Ag²⁷⁺ with a weaker or stronger exclusion principle

Ag²⁷⁺ (calcium-like silver) has 20 electrons and a fixed nucleus, with H = Σᵢ(−½∇ᵢ² − 47/rᵢ) + W (continuum, nonrelativistic, atomic units), where W sums 1/rᵢⱼ over 190 pairs. Suppose that the electrons were fermions with g spin states: g = 2 is the real case, and g = 20 has the same lowest energy as bosons. Bound the lowest energy E(g) for g = 1, 2, 6, 8, 12 and 20.

Bounds on energies and on their ratios are rounded outwards (lower ones down, upper ones up). Gaps and percentages come from the printed numbers.

Without W, shell n holds gn² particles at −1104.5/n²:

g | shell populations | Σ 1/(2n²) | E(g) ≥
1 | 1, 4, 9, 6 | 27/16 | −3727.7
2 | 2, 8, 10 | 23/9 | −5645.3
6 | 6, 14 | 19/4 | −10492.8
8 | 8, 12 | 11/2 | −12149.5
12 | 12, 8 | 7 | −15463.0
20 | 20 | 10 | −22090.0

Smearing the 20 electrons to Gaussians of width s lowers their repulsion, and their difference from a screening charge (charges q shaped like exp(−r²/a²)) has a positive Coulomb energy. Dropping that square gives Onsager's inequality W ≥ Σᵢu(rᵢ) − D, with u(r) = maxₛ[Σq erf(r/√(a² + s²))/r − 1/(√(2π)s)] and D = ΣΣqq′/√(π(a² + a′²)). That leaves independent electrons, whose lowest levels we add up. This holds for every g, with g(2l + 1) places in each level of −½∇² − 47/r + u.

For g = 1, (q, a) = (1.1, 0.043), (3.1, 0.099), (8, 0.23), (7.7, 0.54) gives D ≤ 579.74 and, per electron, the lower bounds 1s −1009.35, 2s −202.04, 2p³ −197.66, 3s −71.78, 3p³ −69.54, 3d⁵ −65.17, 4s −34.71, 4p³ −33.64, 4d² −31.66, so E(1) ≥ −2609.57 − 579.74 ≥ −3189.4. Hartree–Fock for 1s 2s 2p³ 3s 3p³ 3d⁵ 4s 4p³ 4d² gives E(1) ≤ −3145.0.

For g = 2, (q, a) = (1.9, 0.033), (6.7, 0.099), (11.2, 0.29) gives D ≤ 893.34 (the unrounded sum of self-energies near 43.6, 181, 173 and cross terms near 138, 82.3, 276) and, per electron, the lower bounds 1s² −963.03, 2s² −180.16, 2p⁶ −172.31, 3s² −63.64, 3p⁶ −60.55, 3d² −55.19, so E(2) ≥ −3921.20 − 893.34 ≥ −4814.6. Hartree–Fock for [Ar] 3d² gives E(2) ≤ −4720.9.

For g = 6, (q, a) = (1.8, 0.018), (3.6, 0.035), (7.7, 0.099), (6.8, 0.17) gives D ≤ 1746.32 and, per electron, the lower bounds 1s⁶ −859.60, 2s⁶ −147.67, 2p⁸ −134.06, so E(6) ≥ −7116.10 − 1746.32 ≥ −8862.5. Hartree–Fock for 1s⁶ 2s⁶ 2p⁸ gives E(6) ≤ −8625.5.

For g = 8, (q, a) = (2.2, 0.017), (4.8, 0.033), (6.2, 0.099), (6.7, 0.17) gives D ≤ 1993.54 and, per electron, the lower bounds 1s⁸ −830.47, 2s⁸ −144.53, 2p⁴ −130.39, so E(8) ≥ −8321.56 − 1993.54 ≥ −10315.1. Hartree–Fock for 1s⁸ 2s⁸ 2p⁴ gives E(8) ≤ −10023.6.

For g = 12, (q, a) = (1.9, 0.014), (6.8, 0.028), (3.9, 0.058), (7.4, 0.16) gives D ≤ 2713.01 and, per electron, the lower bounds 1s¹² −767.00, 2s⁸ −136.46, so E(12) ≥ −10295.68 − 2713.01 ≥ −13008.7. Hartree–Fock for 1s¹² 2s⁸ gives E(12) ≤ −12593.9.

For g = 20, (q, a) = (2.8, 0.014), (10.5, 0.028), (6.7, 0.055) gives D ≤ 4838.77 (the unrounded sum of self-energies near 223, 1571, 326 and cross terms near 1060, 373, 1286) and, per electron, the lower bounds 1s²⁰ −638.84, so E(20) ≥ −12776.80 − 4838.77 ≥ −17615.6. Hartree–Fock for 1s²⁰ gives E(20) ≤ −16911.3. By hand, 20 copies of exp(−ζr) with ζ = 47 − 5 × 19/16 = 41.0625 give −20ζ²/2 ≤ −16861.2.

Each gap, split by evaluating the steps in the determinant, against its exchange and self-interaction energy X (uncertified):

g | gap | gap/upper bound's size | smearing loss | dropped square | the rest | X | gap/X
1 | 44.4 | 1.4% | 16.6 | 27.3 | 0.5 | 83.5 | 0.53
2 | 93.7 | 2.0% | 42.3 | 50.5 | 0.9 | 105 | 0.89
6 | 237.0 | 2.7% | 109.6 | 125.2 | 2.2 | 151 | 1.6
8 | 291.5 | 2.9% | 132.8 | 156.3 | 2.4 | 161 | 1.8
12 | 414.8 | 3.3% | 182.6 | 228.7 | 3.5 | 188 | 2.2
20 | 704.3 | 4.2% | 298.9 | 398.7 | 6.7 | 251 | 2.8

Thomas–Fermi theory would make E proportional to g^(2/3), which ratios of the bounds can test.

g | (g/2)^(2/3) | E(g)/E(2), certified | that scaling is
1 | 0.630 | 0.653 to 0.676 | too small
6 | 2.080 | 1.791 to 1.878 | too large
8 | 2.520 | 2.081 to 2.185 | too large
12 | 3.302 | 2.615 to 2.756 | too large
20 | 4.642 | 3.512 to 3.732 | too large

So the exclusion principle costs Ag²⁷⁺ between 12096.7 and 12894.7 hartree.